Ground-state phase diagram of the hard-core lattice gas on the close-packed bilayer

The infinite close-packed bilayer consists of the integer points (x, y, z) with z = 0 or 1 and x − y ≡ z mod 3, with metric R² = x² + xy + y² + 2z². Each site has an occupation n = 0 or 1, and H = Σ V nᵢnⱼ − Σ μ nᵢ, counting each pair once, with couplings labelled by symmetry class. No two particles may form a pair of class 1.

class | R² | example | pairs per site
1 | 3 | (0,0,0) to (1,1,0), Δz = 0 | 3
1′ | 3 | (0,0,0) to (1,0,1), Δz = ±1 | 3/2
3 | 9 | (0,0,0) to (3,0,0), Δz = 0 | 3

Bound the ground-state energy per site, E₀, for all real V₁′, V₃ and μ.

With spatial averages θ = ⟨n⟩ and P = ⟨nᵢnⱼ⟩, the energy per site is E = −μθ + (3/2)V₁′P₁′ + 3V₃P₃. An inequality that holds in every state of a small cluster can be averaged over all the cluster's symmetry images. That makes it a linear constraint on these moments in any configuration, periodic or not. Below, a, b, c, … are the values on a cluster's sites, in order, and brackets give the classes of their pairs.

On the pair a (0,0,0), b (3,0,0) [in class 3], L₁ = ⟨a(1−b)⟩ = θ − P₃ ≥ 0.
On the regular tetrahedron a (2,−1,0), b (0,0,0), c (1,1,0), d (1,0,1) [ab, ac, bc excluded; ad, bd, cd in class 1′], the integer N = a+b+c−d has ⟨N⟩ = 2θ and ⟨N²⟩ = 4θ − 6P₁′, so N(N−1) ≥ 0 gives L₂ = θ − 3P₁′ ≥ 0.
On the rhombus a (2,−1,0), b (0,0,0), c (3,0,0), d (1,1,0) [ab, ac, ad, bd, cd excluded; bc in 3], N = a+b+c+d has ⟨N⟩ = 4θ and ⟨N²⟩ = 4θ + 2P₃, so (N−1)(N−2) ≥ 0 gives L₃ = 1 − 4θ + P₃ ≥ 0.
On the sites of L₂, N = a+b+c+d has ⟨N⟩ = 4θ and ⟨N²⟩ = 4θ + 6P₁′, so (N−1)(N−2) ≥ 0 gives L₄ = 1 − 4θ + 3P₁′ ≥ 0.
On a (0,0,0), b (1,1,0), c (−1,2,0), d (0,3,0), e (1,0,1), f (−1,1,1), g (0,2,1), add these lines, whose means follow the arrows:
  2a − (b + c + e + f + g) → −3θ
  3dg + ae + af + be + bg + cf + cg → 9P₁′
  −3ad → −3P₃
  bf + ce − 2ag → 0, in a further class 2, with R² = 6
Over 24 allowed states the least sum is −1, so L₅ = 1 − 3θ + 9P₁′ − 3P₃ ≥ 0.

These, with the obvious P₁′ ≥ 0 and P₃ ≥ 0, enclose a polytope with 6 vertices. As E is linear, its least value at a vertex bounds E₀ from below.

vertex | k with Lₖ = 0 | θ | P₁′ | P₃ | E
I | 1, 2 | 0 | 0 | 0 | 0
II | 1, 2, 3, 4, 5 | 1/3 | 1/9 | 1/3 | (V₁′ + 6V₃ − 2μ)/6
III | 1, 5 | 1/6 | 0 | 1/6 | (3V₃ − μ)/6
IV | 2, 3 | 1/4 | 1/12 | 0 | (V₁′ − 2μ)/8
V | 4, 5 | 1/4 | 0 | 1/12 | (V₃ − μ)/4
VI | 3, 4 | 1/4 | 0 | 0 | −μ/4

Periodic structures realize these:
I: the empty lattice.
II: particles only where x ≡ 0 mod 3 (6-site cell).
III: particles only where 3x + z ≡ 0 mod 9 (6-site cell).
IV: particles only at (0,0,0), (2,1,1), with periods (2,2,0), (−2,4,0) (8-site cell).
V: particles only where y + 2z ≡ 0 mod 4 (8-site cell).
VI: particles only at (0,0,0), (0,2,1), with periods (2,2,0), (−2,4,0) (8-site cell).

As all 6 are realized, the bound is always exact. A realized vertex is a ground state wherever no adjacent vertex (in brackets) is lower:
I: V₁′ + 6V₃ ≥ 2μ (II), 3V₃ ≥ μ (III), V₁′ ≥ 2μ (IV), μ ≤ 0 (VI).
II: 2μ ≥ V₁′ + 6V₃ (I), μ ≥ V₁′ + 3V₃ (III), 2μ ≥ V₁′ + 24V₃ (IV), μ ≥ 2V₁′ + 9V₃ (V), μ ≥ 2V₁′ + 12V₃ (VI).
III: μ ≥ 3V₃ (I), V₁′ + 3V₃ ≥ μ (II), 3V₃ + μ ≤ 0 (V).
IV: 2μ ≥ V₁′ (I), V₁′ + 24V₃ ≥ 2μ (II), V₁′ ≤ 0 (VI).
V: 2V₁′ + 9V₃ ≥ μ (II), 3V₃ + μ ≥ 0 (III), V₃ ≤ 0 (VI).
VI: μ ≥ 0 (I), 2V₁′ + 12V₃ ≥ μ (II), V₁′ ≥ 0 (IV), V₃ ≥ 0 (V).

The last table starts from the box in which each moment has its own range, and admits the Lₖ by cluster size. It counts the region's vertices and those that a structure realizes. The searches whose results were kept took 0.06 s, with candidate clusters and inequalities already listed.

inequalities | vertices | realized | relative volume
none | 8 | 1 | 486
up to 2 sites | 6 | 1 | 243
up to 4 sites | 5 | 4 | 1.13
up to 7 sites | 6 | 6 | 1.00